Slicing a valley into transverse oscillators

A particle in two dimensions has H = −∇² + V with V = x²/2 + (4x² + 1)²y² (ħ²/2m = 1). E₀ is its lowest energy. Bound E₀ from below by solving for y at fixed x, and from above by a trial state.

Bounds are rounded outwards (lower ones down, upper ones up). Gaps and percentages come from the rounded numbers as printed.

At fixed x the y oscillator has energy at least 4x² + 1. So E₀ is at least the lowest level of a particle on the line, for which now V = 9x²/2 + 1. Its ground state is even, so work on x > 0. For real W(x), integrating ‖ψ′ + Wψ‖² by parts gives H = A†A + U, with A = d/dx + W and U = V + W′ − W² (W(0) = 0 leaves no boundary term). As A†A ≥ 0, E₀ ≥ inf U, and a number lies under U if the difference can be written with no negative term.

With W = ax, U = (9/2 − a²)x² + a + 1, and inf U is largest near a = 2.12. For W = 53x/25,
  W′ = 53/25 and W² = 2809x²/625
  U = 7x²/1250 + 78/25
  U − 78/25 = 7x²/1250 ≥ 0
so E₀ ≥ 78/25 = 3.12.

Upper bound, in the plane. Under ψ², let x and y be independent Gaussians with variances α and β, and means 0. The Gaussian has ⟨H⟩ = 1/(4α) + 1/(4β) + α/2 + β(48α² + 8α + 1), and α = 1/5 and β = 1/5 give E₀ ≤ 5/4 + 5/4 + 1/10 + 113/125 = 438/125 < 3.51.

So 3.12 ≤ E₀ ≤ 3.51, a gap of 12% of the zero-point energy. Numerically (uncertified) E₀ ≈ 3.263. On the same scale the lower bound misses it by 4.4%, and the upper by 7.6%. The problem on the line has its level near 3.121, so slicing causes 99.3% of the best lower bound's miss.